Spectral gap of a quantum graph with eleven vertices and 17 wires

The wires are AB, AD, BC, BE, CE, CF, DF, DG, EI, FJ, GH, GK, HJ of length 1; AI, CI, EJ, HI of length 3. The Hamiltonian is −d²/dx², with ψ continuous and outgoing slopes that add up to zero at each vertex, so λ₁ = 0. Bound the gap λ₂. Then enclose the next levels.

Bounds are rounded outwards (lower ones down, upper ones up). Percentages and ratios come from the printed bounds.

Cutting GK disconnects the graph, so rearrangement compares it only with an interval of the same length 25 (Nicaise): λ₂ ≥ π²/625 ≥ 0.0157.

From above, take ψ linear on each wire, with A = −2, B = −4, C = −4, D = 4, E = −4, F = 2, G = 10, H = 8, I = −5, J = 5, K = 12.

wire | ℓ | ∫ψ′² | ∫ψ | ∫ψ²
AB | 1 | 4 | −3 | 28/3
AD | 1 | 36 | 1 | 4
AI | 3 | 3 | −21/2 | 39
BC | 1 | 0 | −4 | 16
BE | 1 | 0 | −4 | 16
CE | 1 | 0 | −4 | 16
CF | 1 | 36 | −1 | 4
CI | 3 | 1/3 | −27/2 | 61
DF | 1 | 4 | 3 | 28/3
DG | 1 | 36 | 7 | 52
EI | 1 | 1 | −9/2 | 61/3
EJ | 3 | 27 | 3/2 | 21
FJ | 1 | 9 | 7/2 | 13
GH | 1 | 4 | 9 | 244/3
GK | 1 | 4 | 11 | 364/3
HI | 3 | 169/3 | 9/2 | 49
HJ | 1 | 9 | 13/2 | 43
all | 25 | 689/3 | 5/2 | 1727/3

With its mean removed, λ₂ ≤ (689/3)/(1727/3 − (5/2)²/25) = 2756/6905 ≤ 0.3992.

On all such functions, ∫ψ′² − 0.39∫ψ² has the diagonal (1.683, 2.61, 2.553, 2.61, 2.553, 2.61, 2.61, 1.683, 0.7, 1.683, 0.87) and the off-diagonals −1.065 for ℓ = 1 and −0.5283 for ℓ = 3. Of its pivots 1.68, 1.94, 1.97, 1.63, 0.298, −5.74, 2.77, 1.27, 4.15, 0.849, 0.026, one is negative, so these functions' gap exceeds 0.39. The rest of a general ψ vanishes at the vertices, adds its energy without a cross term, and costs at least π²/9. By Cauchy–Schwarz, 1/λ₂ ≤ 1/0.39 + 9/π², so λ₂ ≥ 0.2876. Dividing the wires into equal elements, the same two arguments give:

length | nodes | lower | upper | width/upper | time
1 | 19 | 0.358 | 0.373 | 4.0% | 2 ms
1/2 | 44 | 0.3604 | 0.3638 | 0.93% | 3 ms
1/4 | 94 | 0.36088 | 0.36172 | 0.23% | 6 ms
1/8 | 194 | 0.36100 | 0.36121 | 0.058% | 30 ms

On a wire of length ℓ, a solution of energy k² is fixed by its end values, which allows an exact count. The number of levels below k² is Σ⌊kℓ/π⌋ plus the number of negative Gaussian pivots of the vertex matrix with diagonal Σ cot kℓ and off-diagonals −1/sin kℓ.

Here every kℓ is below π, so only the pivots count.

k | pivots, A to K | count
0.60086 | 2.68, 3.21, 3.17, 2.66, 0.248, −23.4, 4.44, 1.98, 7.16, 1.18, 3.7×10⁻⁵ | 1
0.60087 | 2.68, 3.21, 3.17, 2.66, 0.248, −23.4, 4.44, 1.98, 7.16, 1.18, −6.3×10⁻⁵ | 2

The count alone gives 0.361032 ≤ λ₂ ≤ 0.361045, and its lower bound is 23 times the first one.

The same count encloses the next levels, here beside Friedlander's lower bound (nπ/50)² and the levels ((n − 1)π/25)² of an interval, which are no bound in general.

n | Friedlander | interval | lower | upper
3 | 0.0355 | 0.0632 | 0.5526 | 0.5527
4 | 0.0631 | 0.142 | 0.5880 | 0.5881
5 | 0.0986 | 0.253 | 0.8032 | 0.8034
6 | 0.142 | 0.395 | 1.169 | 1.170
7 | 0.193 | 0.568 | 1.228 | 1.230
8 | 0.252 | 0.774 | 1.810 | 1.811
9 | 0.319 | 1.01 | 1.938 | 1.940
10 | 0.394 | 1.28 | 2.467 | 2.468
11 | 0.477 | 1.58 | 2.734 | 2.735
12 | 0.568 | 1.91 | 3.697 | 3.698